Be³⁺ at 0.6 bohr from a dielectric: from a local energy fitted at a few configurations to a proof

An electron is kept in z > 0 by a hard wall, and is at distance b from a nucleus B of charge 4, fixed on the z axis at z = 0.6. Its distance from B's mirror image A is a. The medium behind the wall gives each charge an image of −0.2 times that charge. E is the ground-state energy. In atomic units, without the constant Coulomb energy between A and B,
  H = −∇²/2 + V, with V = 4/(5a) − 4/b − 1/(20z).
A large variational calculation gives E ≈ −7.13018 (computed), and the continuum starts at −0.00125. The task is to prove a lower bound without a basis set.

The configurations are 0 ≤ a − b ≤ 1.2 ≤ a + b. Let c = (a² + b² − 1.44)/(2ab), the cosine of the angle between the directions to A and B. Also z = (a² − b²)/2.4. The lowest state is unique and has no nodes, so it is a function of a and b. With Δ = ∇²,
  |∇a|² = 1, |∇b|² = 1, ∇a·∇b = c, Δa = 2/a, Δb = 2/b.

The local energy of φ = exp(−S) is
  W = Hφ/φ = V + ΔS/2 − |∇S|²/2.
For any state ψ of this form, integration by parts gives ⟨ψ|H − W|ψ⟩ = ∫|∇ψ − ψ∇φ/φ|²/2 ≥ 0, so E ≥ inf W (Barta's inequality). Here S must be finite inside the region. It may have cusps, but no kink across a surface, which would add a delta function to W. It is easy to choose the coefficients that maximize the lowest W on a sample of configurations, but that proves nothing, since the optimum tends to push W down wherever it is not sampled. So minimize W numerically to find a counterexample, a simple configuration where W is lower, add it to the sample, and optimize again. The coefficients are rounded one at a time, optimizing the rest again. Rounding can lower W a little. The final bound is a round number just below inf W, and its gap to E comes from the printed numbers. Where W can diverge, the constraint is that its leading coefficient is not negative. Limits are for ε → 0⁺.

Take S = αb + βa + γ ln(a² − b²) + δ ln(a + b) + η(a − b)², for which
  ∂S/∂a = β + 2η(a − b) + δ/(a + b) + 2γa/(a² − b²),
  ∂S/∂b = α − 2η(a − b) + δ/(a + b) − 2γb/(a² − b²),
  ΔS = 2β/a + 4η(a − b)/a + 2α/b − 4η(a − b)/b + 4η − 4ηc + 2δ/(a(a + b)) + 2δ/(b(a + b)) − 2δ/(a + b)² − 2δc/(a + b)² − 4γa²/(a² − b²)² − 4γb²/(a² − b²)² + 8γabc/(a² − b²)².
The last two terms of S were picked by scanning about 35 simple ones, with constants sized from the variational wave function. That scan already optimized S over all configurations, and proved E ≥ −7.242 with
  S = 2.92b + 0.884a − 0.68 ln(a² − b²) + 0.75 ln(a + b) − 0.2(a − b)².
Here the coefficients are found again from a sample, and the known optimum's gap to E sets how finely to round, and when to stop.

Begin with a sample of typical configurations, drawn at random from the variational wave function and moved to the nearest points of a coarse grid:
  a = 1.2, b = 0.4: W ≈ −9.427 + 2.5α + 0.8333β − 1.758γ + 1.628δ − η − (0.7071α + 0.1179β − 0.221γ + 0.5156δ − 0.9428η)² − (0.6972β + 1.307γ + 0.4358δ + 1.116η)²
  a = 1.14, b = 0.14: W ≈ −27.963 + 7.1429α + 0.87719β − 1.7578γ + 5.8863δ − 9.7744η − (0.70711α − 0.2676β − 0.63135γ + 0.34336δ − 1.9494η)² − (0.65451β + 1.1659γ + 0.51134δ + 1.309η)²
  a = 1.6, b = 0.8: W ≈ −4.563 + 1.25α + 0.625β − 0.7813γ + 0.4883δ − 0.375η − (0.7071α + 0.4861β + 0.221γ + 0.4972δ − 0.3536η)² − (0.5135β + 0.8558γ + 0.214δ + 0.8216η)²
  a = 0.84, b = 0.44: W ≈ −8.3729 + 2.2727α + 1.1905β − 10.986γ + 2.5418δ + 2.5974η − (0.70711α − 0.51732β − 2.9128γ + 0.14827δ − 0.97954η)² − (0.48206β + 1.5818γ + 0.37661δ + 0.38565η)²
  a = 1.38, b = 0.22: W ≈ −17.667 + 4.5455α + 0.72464β − 0.83606γ + 2.5733δ − 8.5534η − (0.70711α + 0.59717β + 0.72041γ + 0.81518δ − 0.25504η)² − (0.37866β + 0.56309γ + 0.23666δ + 0.87849η)²
  a = 1.35, b = 0.25: W ≈ −15.476 + 4α + 0.74074β − 0.92975γ + 2.3148δ − 6.4889η − (0.70711α + 0.46617β + 0.51426γ + 0.7333δ − 0.53007η)² − (0.53168β + 0.81565γ + 0.3323δ + 1.1697η)²

Round 1. The best coefficients for the sample are about η = −0.37, δ = 1.04, γ = −1.1, β = 1.743 and α = 2.222, and the lowest W in it is then −7.181.
A counterexample is a = 1 + 0.5ε, b = 1 − 0.5ε (at the wall), where
  ε²W → −0.72γ² − 0.72γ.
With these coefficients that is −0.079, so W → −∞. Add it to the sample.

Round 2. The best coefficients for the sample are about η = −0.32, δ = 0.95, γ = −1, β = 1.536 and α = 2.415, and the lowest W in it is then −7.181.
A counterexample is a = 1.2 + ε, b = ε (at B), where
  εW → α + 5δ/6 − 2.4η − 4.
With these coefficients that is −0.025, so W → −∞. Add it to the sample.

Round 3. The best coefficients for the sample are about η = −0.33, δ = 0.975, γ = −0.99, β = 1.512 and α = 2.4, and the lowest W in it is then −7.185.
A counterexample is a = 0.61, b = 0.59 (between A and B), where
  W ≈ −10.4682 + 1.69492α + 1.63934β − 5000γ + 2.77855δ + 3.99778η − (0.707107α − 0.707107β − 70.7107γ − 0.0565685η)².
With these coefficients that is −44.0. Add it to the sample.

Round 4. The best coefficients for the sample are about η = −0.32, δ = 0.957, γ = −0.97, β = 1.47 and α = 2.438, and the lowest W in it is then −7.186.
A counterexample is a = 0.63, b = 0.57 (between A and B), where
  W ≈ −7.4144 + 1.7544α + 1.5873β − 555.56γ + 2.7847δ + 3.9799η − (0.70711α − 0.70711β − 23.57γ − 0.16971η)².
With these coefficients that is −17.6. Add it to the sample.

Round 5. The best coefficients for the sample are about η = −0.3, δ = 0.92, γ = −0.93, β = 1.389 and α = 2.515, and the lowest W in it is then −7.186.
A counterexample is a = 0.65, b = 0.55 (between A and B), where
  W ≈ −7.04196 + 1.81818α + 1.53846β − 200γ + 2.7972δ + 3.94406η − (0.707107α − 0.707107β − 14.1421γ − 0.282843η)².
With these coefficients that is −9.87. Add it to the sample.

Round 6. The best coefficients for the sample are about η = −0.29, δ = 0.9, γ = −0.908, β = 1.346 and α = 2.5552, and the lowest W in it is then −7.189.
A counterexample is a = 0.7, b = 0.5 (between A and B), where
  W ≈ −7.357 + 2α + 1.429β − 50γ + 2.857δ + 3.771η − (0.7071α − 0.7071β − 7.071γ − 0.5657η)².
With these coefficients that is −8.79. Add it to the sample.

Round 7. The best coefficients for the sample are about η = −0.245, δ = 0.814, γ = −0.81, β = 1.151 and α = 2.736, and the lowest W in it is then −7.195.
A counterexample is a = 1/ε + 1.2, b = 1/ε (far away, on the axis), where
  W → −α²/2 − αβ − β²/2.
With these coefficients that is −7.554. Add it to the sample.

Round 8. The best coefficients for the sample are about η = −0.29, δ = 0.92, γ = −0.836, β = 1.19 and α = 2.606, and the lowest W in it is then −7.205.
A counterexample is a = 0.8, b = 0.5, where
  W ≈ −7.3077 + 2α + 1.25β − 18.935γ + 2.3151δ + 2.925η − (0.70711α − 0.48614β − 3.8075γ + 0.16998δ − 0.71595η)² − (0.51349β + 2.1066γ + 0.39499δ + 0.30809η)².
With these coefficients that is −7.413. Add it to the sample.

Round 9. The best coefficients for the sample are about η = −0.24, δ = 0.82, γ = −0.74, β = 1.003 and α = 2.794, and the lowest W in it is then −7.212.
A counterexample is a = 0.99, b = 0.65, where
  W ≈ −5.561 + 1.5385α + 1.0101β − 9.2629γ + 1.193δ + 1.6988η − (0.70711α − 0.020548β − 1.7215γ + 0.41863δ − 0.49481η)² − (0.70681β + 2.5098γ + 0.43098δ + 0.48063η)².
With these coefficients that is −7.276. Add it to the sample.

Round 10. The best coefficients for the sample are about η = −0.25, δ = 0.83, γ = −0.75, β = 1.038 and α = 2.761, and the lowest W in it is then −7.223.
A counterexample is a = 1.3, b = 0.3, where
  W ≈ −12.793 + 3.3333α + 0.76923β − 1.125γ + 2.0032δ − 4η − (0.70711α + 0.30823β + 0.2357γ + 0.63458δ − 0.79776η)² − (0.63639β + 1.0341γ + 0.39775δ + 1.2728η)².
With these coefficients that is −7.257. Add it to the sample.

Round 11. The best coefficients for the sample are about η = −0.21, δ = 0.78, γ = −0.71, β = 0.934 and α = 2.862, and the lowest W in it is then −7.226.
A counterexample is a = 1.2, b = 0.13, where
  W ≈ −30.187 + 7.6923α + 0.83333β − 1.4221γ + 5.8143δ − 12.787η − (0.70711α + 0.038302β − 0.064594γ + 0.56046δ − 1.4312η)² − (0.70607β + 1.1908γ + 0.53088δ + 1.511η)².
With these coefficients that is −7.254. Add it to the sample.

Round 12. The best coefficients for the sample are about η = −0.21, δ = 0.76, γ = −0.692, β = 0.91 and α = 2.8926, and the lowest W in it is then −7.233.
A counterexample is a = 1.2, b = 0.2, where
  W ≈ −19.419 + 5α + 0.83333β − 1.4694γ + 3.6139δ − 6.5η − (0.70711α + 0.058926β − 0.10102γ + 0.54717δ − 1.2964η)² − (0.70465β + 1.208γ + 0.50332δ + 1.4093η)².
With these coefficients that is −7.243. Add it to the sample.

Round 13. The best coefficients for the sample are about η = −0.21, δ = 0.78, γ = −0.705, β = 0.928 and α = 2.87, and the lowest W in it is then −7.234.
A counterexample is a = 1.25, b = 0.2, where
  W ≈ −19.439 + 5α + 0.8β − 1.2424γ + 3.3698δ − 7.47η − (0.70711α + 0.22981β + 0.19158γ + 0.64615δ − 1.0023η)² − (0.66872β + 1.0981γ + 0.46119δ + 1.4043η)².
With these coefficients that is −7.245. Add it to the sample.

Round 14. The best coefficients for the sample are about η = −0.2, δ = 0.75, γ = −0.68, β = 0.88 and α = 2.92, and the lowest W in it is then −7.240.
No configuration is much lower now. With S = 2.92b + 0.88a − 0.68 ln(a² − b²) + 0.75 ln(a + b) − 0.2(a − b)², the inequality W ≥ −7.25, with its denominators cleared, was verified rigorously for all configurations by Bernstein subdivision. That proves E ≥ −7.25, which leaves a gap of 0.12 to the computed E. This bound is worse than the −7.242 that the scan had already proved. Without rounding, the lowest W in the sample could reach −7.237 (computed). So no coefficients can give more than about that, and the rest of the gap needs more terms.